Bounds on the lowest ²A₁ and ⁴B₂ levels of He₂H₃⁴⁺ (centred square, R = 1.5 bohr)

Three electrons move in the continuum around fixed nuclei: He(2), H(1), H(2) and H(3) go round a square, at a distance R from He(1) at its centre, where R = 1.5. In atomic units Ĥ = h₁ + h₂ + h₃ + 1/r₁₂ + 1/r₁₃ + 1/r₂₃, with h = −∇²/2 − 2/r_He(1) − 2/r_He(2) − 1/r_H(1) − 1/r_H(2) − 1/r_H(3). Energies omit the nuclear repulsion, 3·2/1.5 + 4/1.5 + 2·1/2.1213 + 2·2/2.1213 + 1/3 + 2/3 ≈ 10.495. The point group is C2v, with He(1) at (0, 0, −0.21), He(2) at (0, 0, 1.29), H(1) at (0, 1.50, −0.21) and H(2) at (0, 0, −1.71) and the others placed by symmetry. In each of the sectors ²A₁ (totally symmetric) and ⁴B₂ (transforming like y), the levels are E₀ ≤ E₁ ≤ …, with each multiplet counted once. Enclose E₀.

Bounds are rounded outwards (lower ones and ρ down, upper ones up). Percentage gaps come from the printed numbers.

The simplest bound unites the centres. With the hydrogen-like g_A = −∇²/2 − 7/r_A, h = (2/7)g_He(1) + (2/7)g_He(2) + (1/7)g_H(1) + (1/7)g_H(2) + (1/7)g_H(3), so dropping the repulsion and filling each g's shells gives at least −55.125 for doublets (1s² 2s) and −36.75 for quartets (1s 2s 2p). The states of h below −1.14 are counted by the eigenvalues above 1 of its Birman–Schwinger kernel. Expanding that in 1925 Sturmians, with a bound on the rest, shows that eigenvalue number 29 is at most 0.986, so there are only 28: 12×a₁ + 7×b₂ + 6×b₁ + 3×a₂. Gaussian orbitals |i⟩ approximate those, and 4×a₁ + 2×b₂ + b₁ + a₂ more allow for correlation. Bounds on their residuals prove h ≥ Σ eᵢ|i⟩⟨i| − 1.14(1 − P), where P projects on all 36. These are the main ones used below, with their radius about the centre of charge, their mean inverse distance from each kind of centre (which shows where they sit) and their e:

orbital | √⟨r²⟩ | ⟨1/r_He(1)⟩ | ⟨1/r_He(2)⟩ | ⟨1/r_H(1)⟩ | ⟨1/r_H(2)⟩ | e
1a₁ | 0.899 | 1.86 | 0.91 | 0.65 | 0.59 | −5.421
2a₁ | 1.38 | 0.98 | 1.81 | 0.52 | 0.47 | −4.367
1b₂ | 1.53 | 0.80 | 0.56 | 0.87 | 0.50 | −3.497
3a₁ | 1.81 | 0.90 | 0.51 | 0.54 | 1.12 | −3.094
1b₁ | 1.6 | 0.80 | 0.62 | 0.53 | 0.49 | −3.005
4a₁ | 1.8 | 0.72 | 0.56 | 0.83 | 0.59 | −2.855
2b₂ | 2.0 | 0.57 | 0.64 | 0.53 | 0.46 | −2.357
1a₂ | 2.2 | 0.53 | 0.45 | 0.51 | 0.41 | −2.072

Without repulsion a configuration has its bare energy, the sum of its e. Bazley's projection restores part of the repulsion: by Cauchy–Schwarz, 1/r₁₂ is at least the operator that is (Q r₁₂ Q)⁻¹ on a set Q of orbital pairs and 0 elsewhere. One use of it is to split Ĥ into pairs, as half the sum of hᵢ + hⱼ + 2/rᵢⱼ. Each term is then above −8.572 (³A₁) as a triplet and −9.021 (¹A₁) as a singlet. That gives (3/4)(−8.572 − 9.021) ≥ −13.195 for doublets, which have on average 3/2 pairs of each kind, and (3/2)(−8.572) ≥ −12.858 for quartets, whose three pairs are all triplets. With the three projected repulsions kept together, a state with an electron outside P is only known to lie above the other two electrons' bound plus that electron's −1.14. That is a ceiling on the bounds, at −9.858 − 1.14 = −10.998 for doublets and −9.167 − 1.14 = −10.307 for quartets. With all pairs in Q, the sectors with the lowest bounds are:

sector | lowest configuration | bare | configurations | E₀ ≥
²A₁ | (1a₁)² 2a₁ | −5.421 − 5.421 − 4.367 = −15.209 | 4200 | −12.831
²B₂ | (1a₁)² 1b₂ | −5.421 − 5.421 − 3.497 = −14.339 | 4025 | −12.138
²B₁ | (1a₁)² 1b₁ | −5.421 − 5.421 − 3.005 = −13.847 | 3735 | −11.661
²A₂ | (1a₁)² 1a₂ | −5.421 − 5.421 − 2.072 = −12.914 | 3580 | −11.035
⁴B₂ | 1a₁ 2a₁ 1b₂ | −5.421 − 4.367 − 3.497 = −13.285 | 1855 | −11.533
⁴A₁ | 1a₁ 2a₁ 3a₁ | −5.421 − 4.367 − 3.094 = −12.882 | 1820 | −11.264
⁴B₁ | 1a₁ 2a₁ 1b₁ | −5.421 − 4.367 − 3.005 = −12.793 | 1745 | −11.034
⁴A₂ | 1a₁ 1b₂ 1b₁ | −5.421 − 3.497 − 3.005 = −11.923 | 1720 | −10.372

The next bare energies in ²A₁ are 1a₁ (2a₁)² at −14.155, (1a₁)² 3a₁ at −13.936 and (1a₁)² 4a₁ at −13.697. The next bare energies in ⁴B₂ are 1a₁ 2a₁ 2b₂ at −12.145, 1a₁ 1b₂ 3a₁ at −12.012 and 1a₁ 1b₂ 4a₁ at −11.773. With Q limited to pairs of the lowest orbitals (33 s in all), the ceiling and the first two levels' bounds are:

orbitals | ²A₁ ceiling | E₀ ≥ | E₁ ≥ | ⁴B₂ ceiling | E₀ ≥ | E₁ ≥
2 | −11.086 | −13.041 | −13.008 | −10.354 | −12.712 | −12.014
3 | −11.080 | −13.035 | −13.002 | −10.354 | −11.643 | −11.572
4 | −11.053 | −12.967 | −12.769 | −10.339 | −11.627 | −11.557
6 | −11.042 | −12.950 | −12.061 | −10.339 | −11.619 | −11.557
9 | −11.040 | −12.942 | −12.048 | −10.337 | −11.602 | −11.072
13 | −11.033 | −12.909 | −12.010 | −10.324 | −11.571 | −10.874
28 | −11.023 | −12.888 | −11.989 | −10.319 | −11.558 | −10.571
32 | −11.010 | −12.866 | −11.959 | −10.316 | −11.549 | −10.565
36 | −10.998 | −12.831 | −11.930 | −10.307 | −11.533 | −10.550

For a normalized ψ of K symmetrized correlated Gaussians, λ = ⟨Ĥ⟩ is an upper bound and r = (Ĥ − λ)ψ is the residual. If λ < ρ ≤ E₁, then (Ĥ − E₀)(Ĥ − ρ) ≥ 0, which gives Temple's E₀ ≥ λ − ‖r‖²/(ρ − λ). Even with half its kinetic energy, h is certified to stay above −8. So with T the electrons' kinetic energy and any s > 0, Ĥ + c ≥ (T + s)/2 for c = 24 + s/2. Dividing the product by Ĥ + c discounts the residual's short wavelengths, and gives the weighted bound E₀ ≥ λ − μ(ρ + c)/(ρ − λ) for a certified μ ≥ 2⟨r|(T + s)⁻¹|r⟩. Both norms are rounded up far enough to cover the rounding of λ.

²A₁ has ρ = −11.93, s = 5 and c = 26.5:

K | λ | ‖r‖² | μ | Temple's bound | weighted bound | seconds
2 | −12.065 | 12.1 | 0.671 | −101.7 | −84.484 | 0.1
4 | −12.455 | 12.6 | 0.358 | −36.5 | −22.391 | 0.2
8 | −12.560 | 9.43 | 0.195 | −27.6 | −17.070 | 0.5
16 | −12.653 | 7.22 | 0.0994 | −22.64 | −14.657 | 1.6
32 | −12.694 | 4.68 | 0.0363 | −18.82 | −13.387 | 5.6
64 | −12.709 | 2.66 | 0.0119 | −16.13 | −12.932 | 20
128 | −12.7136 | 1.60 | 0.00348 | −14.76 | −12.7784 | 76

In the last row ρ − λ = 0.7836, so the weighted bound subtracts 0.00348·14.57/0.7836 ≤ 0.0648.

⁴B₂ has ρ = −10.55, s = 5 and c = 26.5:

K | λ | ‖r‖² | μ | Temple's bound | weighted bound | seconds
2 | −11.064 | 10.8 | 0.518 | −32.1 | −27.139 | 0.1
4 | −11.321 | 9.87 | 0.241 | −24.2 | −16.307 | 0.2
8 | −11.414 | 6.79 | 0.101 | −19.28 | −13.279 | 0.5
16 | −11.459 | 4.61 | 0.0454 | −16.54 | −12.256 | 1.8
32 | −11.478 | 3.05 | 0.0189 | −14.77 | −11.803 | 4.9
64 | −11.486 | 1.79 | 0.00646 | −13.40 | −11.597 | 18
128 | −11.4889 | 0.960 | 0.00181 | −12.52 | −11.5197 | 76

In the last row ρ − λ = 0.9389, so the weighted bound subtracts 0.00181·15.95/0.9389 ≤ 0.0308.

Here are the lower bounds together. In brackets is each one's gap to the best upper bound, relative to the ionization energy (the ion's ground energy, from a separate trial function, less this level's upper bound: −9.791 + 12.713 = 2.922 for ²A₁) and the mean electron repulsion (1.690 for ⁴B₂).

method | ²A₁ | ⁴B₂
united centres | −55.125 (1451%) | −36.75 (1495%)
bare | −15.209 (85%) | −13.285 (106%)
pairs | −13.195 (16%) | −12.858 (81%)
Bazley, 36 orbitals | −12.831 (4.0%) | −11.533 (2.6%)
Temple | −14.76 (70%) | −12.52 (61%)
weighted | −12.7784 (2.2%) | −11.5197 (1.8%)
E₀ ∈ | [−12.7784, −12.7136] | [−11.5197, −11.4889]

⁴B₂ − ²A₁ is in [1.1939, 1.2895], and the first row whose bound on ⁴B₂ proves that order is "Bazley, 36 orbitals". Adding at least 10.495 for the centres puts ²A₁ above −2.284, at least 2.563 above separated ground-state He + He⁺ + H⁺ + H⁺ + H⁺ (at most −(2 − 5/16)² − 2 ≤ −4.847, by a screened 1s² trial function). Adding at least 10.495 for the centres puts ⁴B₂ above −1.025, at least 3.475 above separated ground-state He⁺ + He⁺ + H + H⁺ + H⁺ (−2 − 2 − 1/2 = −4.5). The lowest doublet is ²A₁, as the same methods give ²B₂ ≥ −12.138, ²B₁ ≥ −11.661 and ²A₂ ≥ −11.035. The lowest quartet is ⁴B₂, as the same methods give ⁴A₁ ≥ −11.264, ⁴B₁ ≥ −11.034 and ⁴A₂ ≥ −10.372. The last trial functions have these means, which are not bounds (Σ runs over the electrons or their pairs, and equivalent centres are averaged):

state | kinetic energy | r₁₂ | Σ1/rᵢⱼ | Σ1/r_He(1) | Σ1/r_He(2) | Σ1/r_H(1) | Σ1/r_H(2)
²A₁ | 5.503 | 1.68 | 2.261 | 4.129 | 3.430 | 1.812 | 1.736
⁴B₂ | 5.545 | 2.02 | 1.690 | 3.369 | 3.186 | 2.016 | 1.581